Casimir bounds for a Heisenberg magnet on a graph of seven sites and nine bonds

Site i has spin sᵢ and spin vector Sᵢ (ħ = 1). Enclose the lowest eigenvalue E₀ of
  (a) H = 4S₁·S₂ + 2S₁·S₃ + 2S₂·S₃ + 4S₃·S₄ + 4S₄·S₅ + 4S₄·S₆ + S₅·S₆ + 4S₅·S₇ + 4S₆·S₇, with all spins 1/2
  (b) H = 2S₁·S₂ + S₁·S₃ + S₂·S₃ + S₃·S₄ + 2S₄·S₅ + 2S₄·S₆ + S₅·S₆ + S₅·S₇ + S₆·S₇, with all spins 1

Bounds are rounded outwards (lower ones down, upper ones up). Percentages come from the rounded numbers as printed.

(a) Giving each term its own lowest eigenvalue, E₀ ≥ −87/4. Larger blocks can do better, and the addition of angular momenta solves some of them.

If the spins of two groups of sites add up to p ≥ q, the scalar product of their spin vectors is at least −q(p + 1). Allowing stars (a site with some of its neighbours), write H as the sum of the left sides in
  S₁·S₂ ≥ −(1/2)·(3/2) = −3/4
  (3/2)S₁·(S₂ + S₃) ≥ −(3/2)·(1/2)·2 = −3/2
  (3/2)S₂·(S₁ + S₃) ≥ −3/2
  (1/2)S₃·(S₁ + S₂ + S₄) ≥ −(1/2)·(1/2)·(5/2) = −5/8
  (7/2)S₄·(S₃ + S₅ + S₆) ≥ −(7/2)·(1/2)·(5/2) = −35/8
  (1/2)S₅·(S₄ + S₆ + S₇) ≥ −5/8
  (1/2)S₆·(S₄ + S₅ + S₇) ≥ −5/8
  (7/2)S₇·(S₅ + S₆) ≥ −(7/2)·(1/2)·2 = −7/2
The shared terms add up: 1 + 3/2 + 3/2 = 4 for S₁·S₂; 3/2 + 1/2 = 2 for S₁·S₃, S₂·S₃; 1/2 + 7/2 = 4 for S₃·S₄, S₅·S₇, S₆·S₇; 7/2 + 1/2 = 4 for S₄·S₅, S₄·S₆; 1/2 + 1/2 = 1 for S₅·S₆. So E₀ ≥ −27/2 = −13.5.

Over all pairs of a group with total spin S, Σ Sᵢ·Sⱼ = [S(S+1) − Σ sᵢ(sᵢ+1)]/2. Allowing fully connected groups, write H as the sum of the left sides in
  2S₁·S₂ ≥ −2·(1/2)·(3/2) = −3/2
  4S₄·(S₃ + S₅ + S₆) ≥ −4·(1/2)·(5/2) = −5
  3S₇·(S₅ + S₆) ≥ −3·(1/2)·2 = −3
  2[S₁·S₂ + S₁·S₃ + S₂·S₃] ≥ 2(3/4 − 3·(3/4))/2 = −3/2
  S₅·S₆ + S₅·S₇ + S₆·S₇ ≥ (3/4 − 3·(3/4))/2 = −3/4
Here 2 + 2 = 4 for S₁·S₂; 3 + 1 = 4 for S₅·S₇, S₆·S₇. So E₀ ≥ −47/4 = −11.75. Allowing bipartite blocks (two groups with every bond between them) gains nothing.

For an upper bound, take −3a + 4b + 2c, where a = (1,2)(3,4)(5,7), b = (1,2)(4,5)(6,7), c = (1,2)(3,7)(5,6) are products of singlets (↑↓ − ↓↑)/√2, with the free spin up. Between two of them, Sᵢ·Sⱼ is −3/4 or 3/4 times the overlap if their bonds link i to j in an odd or even number of steps, and otherwise 0. So
  ⟨a|H|a⟩ = (3/4)(−4 − 4 − 4) = −9
  ⟨a|b⟩ = −1/4, ⟨a|H|b⟩ = (−3/16)(−4 − 4 − 4 − 4 + 1 − 4 − 4) = 69/16
  ⟨a|c⟩ = 1/4, ⟨a|H|c⟩ = (3/16)(−4 − 4 − 4 + 4 − 1 − 4 + 4) = −27/16
  ⟨b|H|b⟩ = (3/4)(−4 − 4 − 4) = −9
  ⟨b|c⟩ = −1/4, ⟨b|H|c⟩ = (−3/16)(−4 + 4 − 4 + 4 − 1 + 4 − 4) = 3/16
  ⟨c|H|c⟩ = (3/4)(−4 − 1) = −15/4
and ⟨H⟩ = [9·(−9) − 24·(69/16) − 12·(−27/16) + 16·(−9) + 16·(3/16) + 4·(−15/4)]/[9 − 24·(−1/4) − 12·(1/4) + 16 + 16·(−1/4) + 4] = −183/16 = −11.4375.

Hence −11.75 ≤ E₀ ≤ −11.4375, a gap of 2.7% of the trial energy's depth below the spectrum's mean (at 0). Numerically (uncertified) E₀ ≈ −11.5564, so the lower bound has 62% of the slack.

(b) Term by term, E₀ ≥ −24.

Allowing stars, write H as the sum of the left sides in
  S₁·(S₂ + S₃) ≥ −1·3 = −3
  S₂·(S₁ + S₃) ≥ −3
  S₄·(S₃ + S₅ + S₆) ≥ −1·4 = −4
  S₅·(S₄ + S₆ + S₇) ≥ −4
  S₆·(S₄ + S₇) ≥ −3
Here 1 + 1 = 2 for S₁·S₂, S₄·S₅, S₄·S₆. So E₀ ≥ −17.

Allowing fully connected groups, write H as the sum of the left sides in
  S₁·S₂ ≥ −1·2 = −2
  S₄·(S₃ + S₅ + S₆) ≥ −4
  S₇·(S₅ + S₆) ≥ −3
  S₁·S₂ + S₁·S₃ + S₂·S₃ ≥ (0 − 3·2)/2 = −3
  S₄·S₅ + S₄·S₆ + S₅·S₆ ≥ −3
Here 1 + 1 = 2 for S₁·S₂, S₄·S₅, S₄·S₆. So E₀ ≥ −15. Allowing bipartite blocks gains nothing.

For an upper bound, take the state with
  S₄ + S₇ (spin 2) and S₃ + S₅ + S₆ (spin 3) coupled to spin 1 up, with scalar product −8 and ⟨S₃ᶻ⟩ = ⟨S₅ᶻ⟩ = ⟨S₆ᶻ⟩ = 2/3, ⟨S₄ᶻ⟩ = ⟨S₇ᶻ⟩ = −1/2
  the singlet S₁·S₂ = −2
In a group of sites at its largest spin p, Sᵢ acts as sᵢ/p times the group's spin, and an inner bond gives sᵢsⱼ. The moments follow from a rule: if spins p and q are coupled to total spin S with Sᶻ = S, the first has the mean z component [S(S+1) + p(p+1) − q(q+1)]/(2S + 2). A bond between separate factors of the state gives ⟨Sᵢᶻ⟩⟨Sⱼᶻ⟩. This gives ⟨H⟩ = 2·(−2) − 4/3 + 2·(−4/3) + 2·(−4/3) + 1 − 4/3 − 4/3 = −37/3 ≤ −12.3333.

Hence −15 ≤ E₀ ≤ −12.3333, a gap of 22% of the trial energy's depth below the spectrum's mean (at 0). Numerically E₀ ≈ −12.5926, so the lower bound has 90% of the slack.